A spin-6 Bose gas with collision energies 4, 7, 2, 4, 0, 4, 7: bounds for all particle numbers

N bosons of spin f = 6 share one spatial mode, so each has 13 states. With n_F the number of pairs of total spin F = 0, 2, 4, 6, 8, 10, 12,
H = 4 n₀ + 7 n₂ + 2 n₄ + 4 n₆ + 4 n₁₀ + 7 n₁₂.
Bound the ground-state energy E_N for every N, and the energy per pair e = lim 2E_N/N².

Bounds are rounded outwards (lower ones down, upper ones up), and the certificate's constant and x_F terms down. Gaps and percentages come from the printed numbers.

The energy per pair is linear in the fractions x_F of pairs with each F, and any condensate bounds it from above. In one Zeeman state the x_F are squared Clebsch–Gordan coefficients, and the energies are about 7 for |6⟩, 5.565 for |5⟩, 3.876 for |4⟩, 4.357 for |3⟩, 4.013 for |2⟩, 4.640 for |1⟩ and 4.518 for |0⟩. The lowest has x = (0, 0, 0, 0, 45/133, 110/437, 66/161). Among all superpositions of two Zeeman states, the following have the two lowest interior minima. The state √p |4⟩ + √(1 − p) |−4⟩ has at most (1694/437) p² + (1694/437) (1 − p)² + 3.6284 p(1 − p), which is at most 2.846 at p = 1/2. The state √p |5⟩ + √(1 − p) |−2⟩ has at most (128/23) p² + 4.0134 (1 − p)² + 3.8740 p(1 − p), which is at most 3.258 at p = 0.364. Varying all 13 amplitudes gives e ≤ 2.811, with x ≈ (0.077, 0, 0.136, 0.002, 0.383, 0.198, 0.204).

For k = 1, …, 12, the rank-k multipole's square, N + 2 Σ R_k(F) n_F with the 6j symbol R_k(F) = 13{6 6 F; 6 6 k}, isn't negative. So G_k = Σ R_k(F) x_F ≥ −1/(N − 1), which tends to 0. Minimizing over the x_F under such conditions bounds e from below. Start from e ≥ 0 at x₈ = 1, and each time impose the violated one that gains most. Only the closest runners-up are named, and bounds come from the unrounded minima.
1. G₂ = (770 x₀ + 609 x₂ + 280 x₄ − 105 x₆ − 370 x₈ − 275 x₁₀ + 484 x₁₂)/770 is −37/77 there. Imposing G₂ ≥ 0 gives e ≥ 1.138, at x₄ = 37/65 and x₈ = 28/65. In its place, G₁ (which was −0.14) would give 1.000, G₆ (which was −0.33) would give 0.995 and G₅ (which was −0.18) would give 0.572.
2. G₁ = (−42 x₀ − 39 x₂ − 32 x₄ − 21 x₆ − 6 x₈ + 13 x₁₀ + 36 x₁₂)/42 is −0.495 there. Imposing G₁ ≥ 0 gives e ≥ 2.324, at x₀ = 31/234, x₈ = 11/18 and x₁₂ = 10/39. In its place, G₉ (which was −0.069) would give 1.371, G₆ (which was −0.29) would give 1.257 and G₇ (which was −0.0041) would give 1.172.
3. G₆ = (14212 x₀ − 1938 x₂ − 3800 x₄ + 5253 x₆ − 4710 x₈ + 5797 x₁₀ + 484 x₁₂)/14212 is −0.0613 there. Imposing G₆ ≥ 0 gives e ≥ 2.501, at x₀ ≈ 0.144, x₈ ≈ 0.549, x₁₀ ≈ 0.074 and x₁₂ ≈ 0.233. In its place, G₅ (which was −0.22) would give 2.331.
4. G₅ = (−5236 x₀ − 578 x₂ + 2320 x₄ − 903 x₆ − 930 x₈ + 1749 x₁₀ + 484 x₁₂)/5236 is −0.195 there. Imposing G₅ ≥ 0 gives e ≥ 2.800, at x₀ ≈ 0.077, x₄ ≈ 0.137, x₈ ≈ 0.385, x₁₀ ≈ 0.197 and x₁₂ ≈ 0.204. In its place, G₇ (which was −0.079) would give 2.800.
All 12 now hold. As Σ x_F = 1,
4 x₀ + 7 x₂ + 2 x₄ + 4 x₆ + 4 x₁₀ + 7 x₁₂ ≥ 2.7997 + 2.908 G₂ + 2.51 G₁ + 2.331 G₆ + 1.53 G₅ + 4.7178 x₂ + 2.2541 x₆,
so for every N, 2.7997 N(N − 1) − 9.279 N ≤ 2E_N ≤ 2.811 N(N − 1). This certificate is rounded. The unrounded one, which isn't printed, proves the stronger 2.800.

Unrounded, the best condensate has, for k ≤ 8, G₁ ≈ 0, G₂ ≈ 0, G₃ ≈ 0, G₄ ≈ 0.20, G₅ ≈ 0, G₆ ≈ 0.0023, G₇ ≈ 0, G₈ ≈ 0.29. With its energy rounded up to 2.811, the excess of 0.0113 over 2.7997 comes from the certificate's terms (multiplier times value in the unrounded state), led by 2.331·0.00225 for G₆ (46%) and 2.2541·0.00225 for x₆ (45%). The other 9% is rounding.

Any q of the bosons have at least the q-particle ground energy, so that energy per pair also bounds e. It can be taken for the plain H, or after subtracting the best multiples of the G_k.
q | levels | e ≥, plain | e ≥, with G_k | gap | time
2 | 7 | 0.000 | 2.800 | 0.89% | 2 ms
3 | 25 | 1.330 | 2.800 | 0.89% | 0.2 s
4 | 86 | 1.330 | 2.800 | 0.89% | 0.6 s
6 | 676 | 2.103 | 2.802 | 0.73% | 7 s
Gaps are shares of 368/91 − 2.811, the gain over the mean pair energy. So 2.802 ≤ e ≤ 2.811, with the lower bound from the row q = 6, whose own certificate isn't printed. With the energy capped at that upper bound, the linear program proves that the optimal condensate has 0.074 ≤ x₀ and a spin per boson, √(42 G₁), of at most 0.42.

At finite N, the bounds on E_N are:
N | ≥ (same certificate) | ≥ (linear program at this N) | ≤ (diagonalization) | ≤ (condensate)
4 | −1.8 | 2.0 | 8.0 | 16.9
5 | 4.7 | 6.8 | 19.7 | 28.2
6 | 14.1 | 15.2 | 31.6 | 42.2
8 | 41.2 | 41.2 | 63.2 | 78.8
9 | 59.0 | 59.0 | 85.4 | 101.2